Magnetization curves of an Ising model on the two-sublattice honeycomb lattice, with J₁, J₂ and J₂′

The infinite two-sublattice honeycomb lattice consists of the integer points (x, y) with x − y ≡ 1 (type A) or 2 (type B) mod 3, with metric R² = x² + xy + y². Each site has a spin σ = ±1, and H = Σ J σᵢσⱼ, counting each pair once, with couplings labelled by symmetry class.

class | R² | example | pairs per site
1 | 1 | (1,0) to (0,1), A–B | 3/2
2 | 3 | (1,0) to (0,2), A–A | 3/2
2′ | 3 | (2,0) to (0,1), B–B | 3/2

Bound the least energy per site E₀ at each magnetization M from 0 to 1, for (J₁, J₂, J₂′) = (5, 5, 2), (3, 2, 1), (4, 2, 3), (4, 1, 2) and (4, 2, 1).

With spatial averages M = ⟨σ⟩ and C = ⟨σᵢσⱼ⟩, the energy per site is E = (3/2)J₁C₁ + (3/2)J₂C₂ + (3/2)J₂′C₂′. An inequality that holds in every state of a small cluster can be averaged over all the cluster's symmetry images. That makes it a linear constraint on these moments in any configuration, periodic or not. Below, a, b, c, … are the values on a cluster's sites, in order, and brackets give the classes of their pairs. Coexisting domains of two structures attain the chord between their points (M, E). Kanamori's method proves a chord to be E₀ by writing E minus the chord as a sum of nonnegative terms. Overall M = (M_A + M_B)/2.

For (5, 5, 2), E = (15/2)C₁ + (15/2)C₂ + 3C₂′. A search of periodic cells suggests these structures, with moments (M_A, M_B, C₁, C₂, C₂′):
I: σ = −1 only where x + y ≡ 0 mod 2 (4-site cell); (0, 0, −1/3, −1/3, −1/3); M = 0, E = −6
II: σ = −1 only where 4x − y ≡ 1, 4, 7, 14 mod 15 (10-site cell); (−1/5, 3/5, −1/3, −1/3, 1/5); M = 1/5, E = −22/5
III: σ = −1 only where y ≡ 0 mod 3 (6-site √3×√3 cell); (1/3, 1/3, 1/9, −1/3, −1/3); M = 1/3, E = −8/3
IV: σ = −1 only at (1,0), (1,2), with periods (2,2), (−2,4) (8-site 2×2 cell); (1/2, 1/2, 0, 0, 0); M = 1/2, E = 0
V: σ = −1 only at (1,0), with periods (3,0), (0,3) (6-site √3×√3 cell); (1/3, 1, 1/3, −1/3, 1); M = 2/3, E = 3
VI: σ = +1 everywhere; (1, 1, 1, 1, 1); M = 1, E = 18

On the equilateral triangle a (1,0), b (−1,1), c (0,2) [types AAA; all pairs in class 2], ⟨(a+b+c)²⟩ = 3 + 6C₂ ≥ 1, as the sum is odd, so L₁ = 1 + 3C₂ ≥ 0.
On the triangle a (1,0), b (0,1), c (0,2) [types ABA; ab, bc in class 1; ac in 2], (a+b+c)² ≥ 1 gives L₂ = 1 + 2C₁ + C₂ ≥ 0.
On the centred triangle a (1,0), b (−1,1), c (0,1), d (0,2) [types AABA; ac, bc, cd in 1; ab, ad, bd in 2], ⟨(a+b+c+d−1)²⟩ = 5 − 6M_A − 2M_B + 6C₁ + 6C₂ ≥ 1, so L₃ = 2 − 3M_A − M_B + 3C₁ + 3C₂ ≥ 0.
On the centred triangle a (1,−1), b (1,0), c (2,0), d (0,1) [types BABB; ab, bc, bd in 1; ac, ad, cd in 2′], ⟨(a+b+c+d−1)²⟩ = 5 − 2M_A − 6M_B + 6C₁ + 6C₂′ ≥ 1, so L₄ = 2 − M_A − 3M_B + 3C₁ + 3C₂′ ≥ 0.
Chord I–II is exact, as E − (8M − 6) = (5/4)L₁ + (3/4)L₂ + L₃ + L₄ ≥ 0.
On (2,0), (0,1) [types BB; in class 2′], L₅ = ⟨(1−a)(1−b)⟩ = 1 − 2M_B + C₂′ ≥ 0.
Chord II–III is exact, as E − (13M − 7) = (1/2)L₁ + 2L₃ + (1/2)L₄ + (3/2)L₅ ≥ 0.
On (1,0), (0,2) [types AA; in class 2], L₆ = ⟨(1−a)(1−b)⟩ = 1 − 2M_A + C₂ ≥ 0.
Chord III–IV is exact, as E − (16M − 8) = (19/8)L₃ + (1/8)L₄ + (21/8)L₅ + (3/8)L₆ ≥ 0.
On (1,0), (0,1) [types AB; in class 1], L₇ = ⟨(1−a)(1−b)⟩ = 1 − M_A − M_B + C₁ ≥ 0.
Chord IV–V is exact, as E − (18M − 9) = (9/4)L₃ + 3L₅ + (3/4)L₆ + (3/4)L₇ ≥ 0.
Chord V–VI is exact, as E − (45M − 27) = 3L₅ + (15/2)L₆ + (15/2)L₇ + 9(1 − M_B) ≥ 0.

So in a field, with energy E − hM, M = 0 for 0 < h < 8, M = 1/5 for 8 < h < 13, M = 1/3 for 13 < h < 16, M = 1/2 for 16 < h < 18, M = 2/3 for 18 < h < 45 and M = 1 for h > 45. A linear program at fixed M also bounds E₀, starting from the range that the one-site moments leave each term alone (Fréchet's inequalities). The table gives its bound at the M of I, II, III, IV and V as larger clusters are admitted, and the worst gap there, relative to the 6 by which I beats a random arrangement with the same M, which has E = 0.

M | 0 | 1/5 | 1/3 | 1/2 | 2/3 | gap
each term alone (Fréchet) | −18 | −63/5 | −9 | −9/2 | 3 | 200%
plus L on ≤ 3 sites | −8 | −38/5 | −6 | −3/2 | 3 | 56%
plus L on ≤ 4 sites | −6 | −22/5 | −8/3 | 0 | 3 | 0

For (3, 2, 1), E = (9/2)C₁ + 3C₂ + (3/2)C₂′. The candidates are:
I: M = 0, E = −3
II: M = 1/5, E = −11/5
VII: σ = −1 only where 4x − y ≡ 1, 4, 7, 14, 16 mod 21 (14-site √7×√7 cell); (−1/7, 5/7, −3/7, −1/7, 3/7); M = 2/7, E = −12/7
IV: M = 1/2, E = 0
V: M = 2/3, E = 2
VI: M = 1, E = 9

Chord I–II is exact, as E − (4M − 3) = (1/4)L₁ + (3/4)L₂ + (1/2)L₃ + (1/2)L₄ ≥ 0.
Chord II–VII is exact, as E − ((17/3)M − 10/3) = (1/2)L₂ + (5/6)L₃ + (1/3)L₄ + (1/2)L₅ ≥ 0.
Chord VII–IV is exact, as E − (8M − 4) = L₃ + (1/4)L₄ + (3/4)L₅ + (3/4)L₇ ≥ 0.
Chord IV–V is exact, as E − (12M − 6) = (3/4)L₃ + (3/2)L₅ + (3/4)L₆ + (9/4)L₇ ≥ 0.
Chord V–VI is exact, as E − (21M − 12) = (3/2)L₅ + 3L₆ + (9/2)L₇ + 3(1 − M_B) ≥ 0.
So M = 0 for 0 < h < 4, M = 1/5 for 4 < h < 17/3, M = 2/7 for 17/3 < h < 8, M = 1/2 for 8 < h < 12, M = 2/3 for 12 < h < 21 and M = 1 for h > 21. At M = 0 the linear program's bound, with Fréchet's inequalities always kept, drops from −3 to −16/5 without L₁, −7/2 without L₂, −13/4 without L₃ and −4 without L₄. No other single L matters there.

For (4, 2, 3), E = 6C₁ + 3C₂ + (9/2)C₂′. The candidates are:
I: M = 0, E = −9/2
III: M = 1/3, E = −11/6
IV: M = 1/2, E = 0
VIII: σ = −1 only at (0,1), with periods (3,0), (0,3) (6-site √3×√3 cell); (1, 1/3, 1/3, 1, −1/3); M = 2/3, E = 7/2
VI: M = 1, E = 27/2

On (1,−1), (2,0), (0,1) [types BBB; all pairs in class 2′], (a+b+c)² ≥ 1 gives L₈ = 1 + 3C₂′ ≥ 0.
Chord I–III is exact, as E − (8M − 9/2) = L₃ + L₄ + (1/2)L₈ ≥ 0.
Chord III–IV is exact, as E − (11M − 11/2) = (5/8)L₃ + (11/8)L₄ + (3/8)L₅ + (9/8)L₆ ≥ 0.
Chord IV–VIII is exact, as E − (21M − 21/2) = (3/4)L₄ + (9/4)L₅ + 3L₆ + (15/4)L₇ ≥ 0.
Chord VIII–VI is exact, as E − (30M − 33/2) = (9/2)L₅ + 3L₆ + 6L₇ + 3(1 − M_A) ≥ 0.
So M = 0 for 0 < h < 8, M = 1/3 for 8 < h < 11, M = 1/2 for 11 < h < 21, M = 2/3 for 21 < h < 30 and M = 1 for h > 30. At M = 0 the linear program's bound drops from −9/2 to −49/10 without L₈. No other single L matters there.

For (4, 1, 2), E = 6C₁ + (3/2)C₂ + 3C₂′. The candidates are:
I: M = 0, E = −7/2
IX: σ = −1 only where 4x − y ≡ 1, 8, 11, 14, 20 mod 21 (14-site √7×√7 cell); (5/7, −1/7, −3/7, 3/7, −1/7); M = 2/7, E = −33/14
IV: M = 1/2, E = 0
VIII: M = 2/3, E = 5/2
VI: M = 1, E = 21/2

On (1,0), (2,0), (0,1) [types ABB; ab, ac in 1; bc in 2′], (a+b+c)² ≥ 1 gives L₉ = 1 + 2C₁ + C₂′ ≥ 0.
Chord I–IX is exact, as E − (4M − 7/2) = (1/2)L₃ + (1/2)L₄ + (3/2)L₉ ≥ 0.
Chord IX–IV is exact, as E − (11M − 11/2) = (1/4)L₃ + L₄ + (3/4)L₆ + (9/4)L₇ ≥ 0.
Chord IV–VIII is exact, as E − (15M − 15/2) = (3/4)L₄ + (3/4)L₅ + (3/2)L₆ + (15/4)L₇ ≥ 0.
Chord VIII–VI is exact, as E − (24M − 27/2) = 3L₅ + (3/2)L₆ + 6L₇ + 3(1 − M_A) ≥ 0.
So M = 0 for 0 < h < 4, M = 2/7 for 4 < h < 11, M = 1/2 for 11 < h < 15, M = 2/3 for 15 < h < 24 and M = 1 for h > 24. At M = 0 the linear program's bound drops from −7/2 to −9/2 without L₉. No other single L matters there.

For (4, 2, 1), E = 6C₁ + 3C₂ + (3/2)C₂′. The candidates are:
I: M = 0, E = −7/2
VII: M = 2/7, E = −33/14
IV: M = 1/2, E = 0
V: M = 2/3, E = 5/2
VI: M = 1, E = 21/2

Chord I–VII is exact, as E − (4M − 7/2) = (3/2)L₂ + (1/2)L₃ + (1/2)L₄ ≥ 0.
Chord VII–IV is exact, as E − (11M − 11/2) = L₃ + (1/4)L₄ + (3/4)L₅ + (9/4)L₇ ≥ 0.
Chord IV–V is exact, as E − (15M − 15/2) = (3/4)L₃ + (3/2)L₅ + (3/4)L₆ + (15/4)L₇ ≥ 0.
Chord V–VI is exact, as E − (24M − 27/2) = (3/2)L₅ + 3L₆ + 6L₇ + 3(1 − M_B) ≥ 0.
So M = 0 for 0 < h < 4, M = 2/7 for 4 < h < 11, M = 1/2 for 11 < h < 15, M = 2/3 for 15 < h < 24 and M = 1 for h > 24. At M = 0 the linear program's bound drops from −7/2 to −9/2 without L₂. No other single L matters there.

The searches whose results were kept took 0.01 s, with candidate clusters and inequalities already listed.